Two qubits with ZZ coupling, and one mode with anisotropic coupling

With Pauli matrices X, Y, Z and an untruncated oscillator a, in units of a's quantum,
H = 0.25(Z₁ + Z₂) − 0.25Z₁Z₂ + a†a + [(0.8(X₁ + X₂) − 0.4i(Y₁ + Y₂))a† + h.c.].
Bound the ground energy E from below, by sums of squares and by constraints on the ground state's moments.

Bounds are rounded outwards (lower ones down, upper ones up). Gaps and percentages come from the printed numbers, unless stated otherwise.

H is real and commutes with Z₁Z₂(−1)^(a†a) and the relabelling (2 → 1, 1 → 2). A Ritz state with up to 16 quanta gives E ≤ −2.64481, which is S ≈ 1.89 below the uncoupled level at −0.750. Dropping the square A†A with A = 0.8(X₁ + X₂) − 0.4i(Y₁ + Y₂) + a leaves −1.6 − 0.39(Z₁ + Z₂) − 1.28X₁X₂ − 0.32Y₁Y₂ − 0.25Z₁Z₂, so E ≥ −3.0870, a gap of 0.23 S.

Any other squares A†A may be dropped too, if what remains acts on the qubits alone. Letting A combine a, a† and qubit operators of the same symmetry gives −2.7602, closing 74% of that gap. Further terms in A, the best pair first, with the runners-up in brackets:
X₁X₂a and X₁X₂a†: −2.7514, 76% closed (in their place, the pair with Y₁Y₂a would reach about −2.7592 and that with Z₁Z₂a −2.7600).
Y₁Y₂a and Y₁Y₂a†: −2.7497, 76% closed (in their place, the pair with Z₁Z₂a would reach about −2.7497 and that with (Z₁a + Z₂a) −2.7514).
(Z₁a + Z₂a) and (Z₁a† + Z₂a†): −2.6523, 98% closed (in their place, the pair with (i(X₁Y₂a + Y₁X₂a)) would reach about −2.6523 and that with Z₁Z₂a −2.7497).

Pruned and rounded, such a certificate is H = R + Σ Qᵢⱼvᵢ†vⱼ, with Q positive semidefinite and given by its lower triangle:
v = (X₁ + X₂, i(Y₁ + Y₂), X₁Z₂ + Z₁X₂, i(Y₁Z₂ + Z₁Y₂), a, a†),
Q = [0.644; −0.119, 0.218; −0.013, −0.141, 0.106; 0.021, 0.009, −0.01, 0.003; 0.703, −0.285, 0.1, 0.012, 0.893; 0.097, 0.115, −0.1, 0.012, 0, 0.107].
Expanding reproduces H's terms with oscillators, here up to adjoints and relabelling:
X₁a: 0.703 + 0.097 = 0.8
iY₁a: 0.285 + 0.115 = 0.4
a†a: 0.893 + 0.107 = 1
X₁Z₂a: 0.1 − 0.1 = 0
iY₁Z₂a: −0.012 + 0.012 = 0
What remains is R = −2.049 − 0.73(X₁X₂ + Z₁Z₂) − 0.732Y₁Y₂, whose lowest eigenvalue gives E ≥ −2.781. This short version closes 69% of the first gap.

Allowing every A that is linear in the oscillator is the same as minimizing ⟨H⟩ over moments of degree 2 with all ⟨A†A⟩ ≥ 0, and gives −2.6523. An eigenstate also has ⟨[H, O]⟩ = 0, which that optimum violates. Of the most violated cases, these four gain most, with shares from unrounded bounds:
[H, X₁a] = −0.8 − 0.4Z₁ − 0.8X₁X₂ + 0.4iX₁Y₂ − X₁a + 0.5iY₁a − 0.5iY₁Z₂a + 0.8(Z₁a² − Z₁a†a) has the mean 0.062. Imposed alone, it closes under 1% of what is left.
[H, iY₁Z₂a] = −0.4Z₂ + 0.4iY₁X₂ + 0.8(Y₁Y₂ − Z₁Z₂) − 0.5X₁a + 0.5X₁Z₂a − iY₁Z₂a − 0.8i(Y₁X₂a² − Y₁X₂a†a) + 1.6(Y₁Y₂a² + Y₁Y₂a†a − Z₁Z₂a² − Z₁Z₂a†a) has the mean 0.020. Imposed alone, it closes under 1% of what is left.
[H, X₁Z₂a] = −0.8Z₂ + 0.4(X₁X₂ − Z₁Z₂) − 0.8iX₁Y₂ − 0.5iY₁a − X₁Z₂a + 0.5iY₁Z₂a − 0.8(X₁X₂a² − X₁X₂a†a − Z₁Z₂a² + Z₁Z₂a†a) − 1.6i(X₁Y₂a² + X₁Y₂a†a) has the mean 0.046. Imposed alone, it closes under 1% of what is left.
[H, iY₁a] = −0.4 − 0.8Z₁ − 0.8iY₁X₂ − 0.4Y₁Y₂ + 0.5X₁a − iY₁a − 0.5X₁Z₂a − 1.6(Z₁a² + Z₁a†a) has the mean −0.075. Imposed alone, it closes under 1% of what is left.
A ground state has ⟨O†[H, O]⟩ ≥ 0 as well, since O cannot lower its energy. One case limits the fourth moment:
O = a²: ⟨1.6(X₁a†²a + X₂a†²a) − 0.8i(Y₁a†²a + Y₂a†²a) + 2a†²a²⟩ ≤ 0.

In the table O runs over the products whose commutator fits the degree, and ⟨Oᵢ†[H, Oⱼ]⟩ is a positive matrix.
constraints | moments | lower bound | gap/S | time
degree 2: squares | 19 | −2.6523 | 0.0040 | 10 ms
and [H, O] | 19 | −2.6515 | 0.0035 | 20 ms
and O†[H, O] | 19 | −2.6515 | 0.0035 | 40 ms
degree 4: squares alone | 44 | −2.6523 | 0.0040 | 30 ms
and O†[H, O] for O = a² | 44 | −2.6502 | 0.0029 | 30 ms
and [H, O] | 44 | −2.6475 | 0.0014 | 30 ms
and O†[H, O] | 44 | −2.64508* | 1.4e-4 | 0.1 s
*Proved, but the solver was too inaccurate to tell whether these constraints give more.
Squares of degree 4 alone gain nothing, as their quartic terms cannot cancel. The solver's residuals are bounded with the ground state's ‖aᵏψ‖ ≤ 2.4ᵏ, which follows from taking those powers for O. Maximizing ⟨H⟩ under the last row's constraints gives E ≤ −2.6360 with no trial state.

With ⟨H⟩ held below the Ritz bound, the sixth row encloses these moments of the equal mixture of ground states:
moment | first row's optimum (uncertified) | proved
⟨Z₁⟩ | −0.046 | [−0.06, −0.04]
⟨Z₁Z₂⟩ | 0.052 | [0.055, 0.065]
⟨X₁a⟩ | −1.534 | [−1.55, −1.51]
⟨iY₁a⟩ | −0.099 | [−0.10, −0.08]
⟨a²⟩ | 2.376 | [2.34, 2.41]
⟨a†a⟩ | 2.452 | [2.39, 2.47]